Which excitation classes a density-matrix bound needs: hydrazoic acid (HNNN) with N2–N3 at 1.4 Å, (8e, 8o)

The model geometry is planar Cs, with these bond lengths in Å: N1–N2 1.23; N2–N3 1.13; N1–H 0.99. Angles: N1–N2–N3 180°, H–N1–N2 116°. From there N2–N3 is set to 1.4 Å, the pieces moving rigidly. H is the Coulomb Hamiltonian of 8 electrons in the 8 natural orbitals of a ¹A′ CASSCF/cc-pVDZ solution, with 7 inner orbitals (6 a′, 1 a″) kept full. This finite model is defined by its integrals in double precision, and its lower bounds say nothing about the continuum.

Orbitals (Cs labels; main atomic weights):
1 (a′): σ(N1–H); N1 2p 49%, H 1s 32%
2 (a′): σ(N2–N3); N3 2p 44%, N2 2p 31%
3 (a″): mixed π; N3 2p 69%, N2 2p 18%
4 (a′): in-plane π(N2–N3); N3 2p 51%, N2 2p 40%
5 (a′): in-plane π*(N2–N3); N3 2p 49%, N2 2p 41%
6 (a″): π*(N–N); N2 2p 41%, N3 2p 31%
7 (a′): σ*(N2–N3); N3 2p 51%, N2 2s 23%
8 (a′): σ*(N1–H); H 1s 56%, N1 2p 23%

The determinant Φ with occupations |22220000⟩ lies at −163.7115 hartree. E is H's lowest singlet eigenvalue, in millihartree (mEh) from there, and −E will be called the correlation energy. If operators are sorted by whether each index is filled or empty in Φ, which classes tighten the lower bound?

Energy bounds are rounded outwards (lower ones down, upper ones up). The gaps and percentages that follow come from the printed numbers.

⟨H⟩ is linear in the one- and two-electron density matrices (the moments), so its minimum under conditions that every state obeys is a lower bound, here certified in interval arithmetic. The minimizing moments are called the optimum. With annihilators a, occupations n = a†a and their total N, ⟨B†B⟩ ≥ 0 for any linear combination B of monomials aa (D), a†a† (Q) or a†a (G). For aaa (T1) or a†aa (T2), the three-electron terms cancel in ⟨B†B + BB†⟩ ≥ 0. The moments are spin-invariant, and obey the sum rules ⟨X(N − 8)⟩ = ⟨XS_z⟩ = 0 for X = 1 or a†a.

Full CI (924 ¹A′ functions) gives a state Ψ with the leading weights |22220000⟩ 0.861, |22202000⟩ 0.037, |22111100⟩ 0.028, |22020200⟩ 0.024, |21211010⟩ 0.013, |21120110⟩ 0.010 and occupations 1.984, 1.955, 1.894, 1.865, 0.136, 0.105, 0.045, 0.016. Ψ proves E ≤ −202.65 and is numerically exact, so a lower bound's gap to that is its own slack. DQG gives E ≥ −218.36 in 0.7 s, a gap of 15.71 mEh, or 7.8% of the correlation energy.

Write o for an annihilator on the filled orbitals 1, 2, 3 and 4, and v for one on the empty 5, 6, 7 and 8. The column Φ has ⟨B†B⟩, or ⟨B†B + BB†⟩, in Φ for a monomial B on distinct spin orbitals. Moments are uncertified. Barring one class of monomials from the B of DQG gives:
class | monomials | Φ | E ≥ without it | factor on the gap
oo (D) | C(8,2) = 28 | 1 | −224.3 | ×1.38
ov (D) | 8×8 = 64 | 0 | −219.84 | ×1.09
vv (D) | C(8,2) = 28 | 0 | −224.4 | ×1.38
o†o† (Q) | C(8,2) = 28 | 0 | −226.0 | ×1.49
o†v† (Q) | 8×8 = 64 | 0 | −221.21 | ×1.18
v†v† (Q) | C(8,2) = 28 | 1 | −225.9 | ×1.48
o†o (G) | 8×8 = 64 | 0 | −438 | ×15.0
o†v (G) | 8×8 = 64 | 0 | −1272 | ×68.1
v†o (G) | 8×8 = 64 | 1 | −1251 | ×66.7
v†v (G) | 8×8 = 64 | 0 | −336.8 | ×8.54

Without vv, the optimum violates D, for example on orbitals 3 [mixed π], 6 [π*(N–N)] and 7 [σ*(N2–N3)]. Take B₁ = a₃↓a₃↑, B₂ = a₆↓a₆↑ and B₃ = a₇↓a₇↑.
rounded mean of | Ψ | optimum
B₁†B₁ = n₃↑n₃↓ | 0.925 | 0.918
B₂†B₂ = n₆↑n₆↓ | 0.031 | 0.030
B₃†B₃ = n₇↑n₇↓ | 0.009 | 0.011
B₁†B₂ = a†₃↑a†₃↓a₆↓a₆↑ | −0.161 | −0.182
B₁†B₃ = a†₃↑a†₃↓a₇↓a₇↑ | −0.022 | −0.080
B₂†B₃ = a†₆↑a†₆↓a₇↓a₇↑ | 0.006 | −0.001
For B = B₁ + 3B₂ + 2B₃, the last column gives ⟨B†B⟩ = 0.918 + 9×0.030 + 4×0.011 − 6×0.182 − 4×0.080 − 12×0.001 = −0.192, against 0.258 in Ψ.

Without o†o†, the optimum violates Q, for example on orbitals 3 [mixed π], 4 [in-plane π(N2–N3)] and 5 [in-plane π*(N2–N3)]. Take B₁ = a†₅↑a†₅↓, B₂ = a†₄↑a†₄↓ and B₃ = a†₃↑a†₃↓.
rounded mean of | Ψ | optimum
B₁†B₁ = (1−n₅↑)(1−n₅↓) = 1 − n₅↑ − n₅↓ + n₅↑n₅↓ | 0.910 | 0.906
B₂†B₂ = (1−n₄↑)(1−n₄↓) = 1 − n₄↑ − n₄↓ + n₄↑n₄↓ | 0.045 | 0.045
B₃†B₃ = (1−n₃↑)(1−n₃↓) = 1 − n₃↑ − n₃↓ + n₃↑n₃↓ | 0.032 | 0.030
B₁†B₂ = a₅↓a₅↑a†₄↑a†₄↓ = a†₄↑a†₄↓a₅↓a₅↑ | −0.195 | −0.219
B₁†B₃ = a₅↓a₅↑a†₃↑a†₃↓ = a†₃↑a†₃↓a₅↓a₅↑ | −0.027 | −0.047
B₂†B₃ = a₄↓a₄↑a†₃↑a†₃↓ = a†₃↑a†₃↓a₄↓a₄↑ | 0.008 | −0.022
For B = B₁ + 3B₂ + 2B₃, the last column gives ⟨B†B⟩ = 0.906 + 9×0.045 + 4×0.030 − 6×0.219 − 4×0.047 − 12×0.022 = −0.335, against 0.261 in Ψ.

Without o†v, the optimum violates G, for example on orbitals 2 [σ(N2–N3)], 3 [mixed π], 4 [in-plane π(N2–N3)], 5 [in-plane π*(N2–N3)], 6 [π*(N–N)] and 7 [σ*(N2–N3)]. Take B₁ = a†₅↑a₄↑, B₂ = a†₃↓a₆↓ and B₃ = a†₂↑a₇↑.
rounded mean of | Ψ | optimum
B₁†B₁ = n₄↑(1−n₅↑) = n₄↑ − n₄↑n₅↑ | 0.927 | 0.755
B₂†B₂ = (1−n₃↓)n₆↓ = n₆↓ − n₃↓n₆↓ | 0.049 | 0.247
B₃†B₃ = (1−n₂↑)n₇↑ = n₇↑ − n₂↑n₇↑ | 0.020 | 0.228
B₁†B₂ = a†₄↑a₅↑a†₃↓a₆↓ = −a†₃↓a†₄↑a₆↓a₅↑ | −0.102 | −0.414
B₁†B₃ = a†₄↑a₅↑a†₂↑a₇↑ = −a†₂↑a†₄↑a₇↑a₅↑ | −0.038 | −0.403
B₂†B₃ = a†₆↓a₃↓a†₂↑a₇↑ = −a†₂↑a†₆↓a₇↑a₃↓ | 0.016 | −0.021
For B = B₁ + B₂ + B₃, the last column gives ⟨B†B⟩ = 0.755 + 0.247 + 0.228 − 2×0.414 − 2×0.403 − 2×0.021 = −0.446, against 0.748 in Ψ.

Now add one three-index class to DQG. An eigenvalue is the least value of a condition's mean square over B with coefficients of norm 1, here at the DQG optimum (– if above −10⁻⁵).
class | monomials | Φ | eigenvalue | E ≥ | gap closed
ooo (T1) | C(8,3) = 56 | 1 | – | −218.36 | 0%
oov (T1) | C(8,2)×8 = 224 | 0 | −0.0089 | −215.72 | 17%
ovv (T1) | 8×C(8,2) = 224 | 0 | −0.0083 | −215.76 | 17%
vvv (T1) | C(8,3) = 56 | 1 | – | −218.36 | 0%
o†oo (T2) | 8×C(8,2) = 224 | 0 | −0.0023 | −218.24 | 0.8%
o†ov (T2) | 8×8×8 = 512 | 0 | −0.0094 | −214.63 | 24%
o†vv (T2) | 8×C(8,2) = 224 | 1 | – | −218.36 | 0%
v†oo (T2) | 8×C(8,2) = 224 | 1 | – | −218.36 | 0%
v†ov (T2) | 8×8×8 = 512 | 0 | −0.0096 | −215.11 | 21%
v†vv (T2) | 8×C(8,2) = 224 | 0 | −0.00048 | −218.36 | 0%

Within o†ov, the DQG optimum violates T2, for example on orbitals 1 [σ(N1–H)], 3 [mixed π] and 5 [in-plane π*(N2–N3)]. Take B₁ = a†₃↓a₅↓a₁↑ and B₂ = a†₃↑a₅↑a₁↑ (braces are anticommutators).
rounded mean of | Ψ | DQG
{B₁†, B₁} = n₁↑(1−n₃↓)n₅↓ + (1−n₁↑)n₃↓(1−n₅↓) = n₃↓ − n₁↑n₃↓ + n₁↑n₅↓ − n₃↓n₅↓ | 0.0185 | 0.0081
{B₂†, B₂} = n₁↑(1−n₃↑)n₅↑ + (1−n₁↑)n₃↑(1−n₅↑) | 0.0183 | 0.0067
{B₁†, B₂} = −[n₁↑ + (1−n₁↑)]a†₃↑a†₅↓a₅↑a₃↓ = −a†₃↑a†₅↓a₅↑a₃↓ | −0.0048 | −0.0096
In the last column the cross term's size exceeds the Cauchy–Schwarz limit √(0.0081×0.0067) = 0.0074. For B = B₁ + B₂, ⟨B†B + BB†⟩ = 0.0081 + 0.0067 − 2×0.0096 = −0.0044, against 0.0272 in Ψ. Alone, this 2×2 block gives E ≥ −218.34, closing 0.1% of the gap.

Two classes in the same B also bring their cross terms. The best six of the 21 pairs within T1 or T2:
pair | their separate shares | E ≥ | gap closed
o†ov with v†ov | 24% and 21% | −212.67 | 36%
o†oo with v†ov | 0.8% and 21% | −212.81 | 35%
o†ov with v†vv | 24% and 0% | −213.03 | 34%
o†ov with v†oo | 24% and 0% | −213.50 | 31%
oov with ovv | 17% and 17% | −213.51 | 31%
o†vv with v†ov | 0% and 21% | −213.88 | 29%

Across o†ov and v†ov, the DQG optimum violates T2, for example on orbitals 1 [σ(N1–H)], 3 [mixed π], 6 [π*(N–N)] and 8 [σ*(N1–H)]. Take B₁ = a†₃↓a₈↓a₁↑ and B₂ = a†₆↑a₈↑a₁↑.
rounded mean of | Ψ | DQG
{B₁†, B₁} = n₁↑(1−n₃↓)n₈↓ + (1−n₁↑)n₃↓(1−n₈↓) = n₃↓ − n₁↑n₃↓ + n₁↑n₈↓ − n₃↓n₈↓ | 0.0007 | 0.0003
{B₂†, B₂} = n₁↑(1−n₆↑)n₈↑ + (1−n₁↑)n₆↑(1−n₈↑) | 0.0007 | 0.0001
{B₁†, B₂} = −[n₁↑ + (1−n₁↑)]a†₆↑a†₈↓a₈↑a₃↓ = −a†₆↑a†₈↓a₈↑a₃↓ | 0.0000 | −0.0012
In the last column the cross term's size exceeds the Cauchy–Schwarz limit √(0.0003×0.0001) = 0.0002. For B = B₁ + B₂, ⟨B†B + BB†⟩ = 0.0003 + 0.0001 − 2×0.0012 = −0.0020, against 0.0014 in Ψ. Alone, this 2×2 block gives E ≥ −218.33, closing 0.2% of the gap.

Across o†oo and v†ov, the DQG optimum violates T2, for example on orbitals 2 [σ(N2–N3)], 3 [mixed π], 4 [in-plane π(N2–N3)], 5 [in-plane π*(N2–N3)], 6 [π*(N–N)] and 7 [σ*(N2–N3)]. Take B₁ = a†₄↓a₃↓a₃↑, B₂ = a†₅↓a₇↑a₂↓ and B₃ = a†₅↓a₆↑a₃↓, with {B₁†, B₂} = 0.
rounded mean of | Ψ | DQG
{B₁†, B₁} = n₃↑n₃↓(1−n₄↓) + (1−n₃↑)(1−n₃↓)n₄↓ = n₄↓ + n₃↑n₃↓ − n₃↑n₄↓ − n₃↓n₄↓ | 0.0723 | 0.0866
{B₂†, B₂} = n₂↓(1−n₅↓)n₇↑ + (1−n₂↓)n₅↓(1−n₇↑) | 0.0100 | 0.0068
{B₃†, B₃} = n₃↓(1−n₅↓)n₆↑ + (1−n₃↓)n₅↓(1−n₆↑) | 0.0124 | 0.0053
{B₁†, B₃} = −[n₃↓ + (1−n₃↓)]a†₃↑a†₅↓a₆↑a₄↓ = −a†₃↑a†₅↓a₆↑a₄↓ | 0.0222 | 0.0245
{B₂†, B₃} = [(1−n₅↓) + n₅↓]a†₂↓a†₇↑a₆↑a₃↓ = a†₂↓a†₇↑a₆↑a₃↓ | −0.0027 | −0.0067
For B = B₁ − 2B₂ − 3B₃, the last column gives ⟨B†B + BB†⟩ = 0.0866 + 4×0.0068 + 9×0.0053 − 6×0.0245 − 12×0.0067 = −0.0659, against 0.0583 in Ψ. Alone, this 3×3 block gives E ≥ −218.14, closing 1.4% of the gap.

From the best pair, classes are added according to the eigenvalue that they expose at the last optimum.
added | eigenvalue | spin-adapted operators | E ≥ | gap over −E | DQG gap closed | seconds
o†ov, v†ov | −0.011 | 384 | −212.67 | 4.9% | 36% | 2.4
v†oo | −0.0039 | 472 | −211.54 | 4.4% | 43% | 3.2
v†vv | −0.0038 | 560 | −207.52 | 2.4% | 69% | 4.5
o†oo | −0.0012 | 648 | −206.10 | 1.7% | 78% | 6.6
o†vv | −0.00090 | 736 | −204.93 | 1.1% | 85% | 8.3
ooo, oov, ovv, vvv | not calculated | 960 | −204.92 | 1.1% | 86% | 8.8

With 40% of the operators, o†ov and v†ov bring 42% of what all of T1 and T2 bring.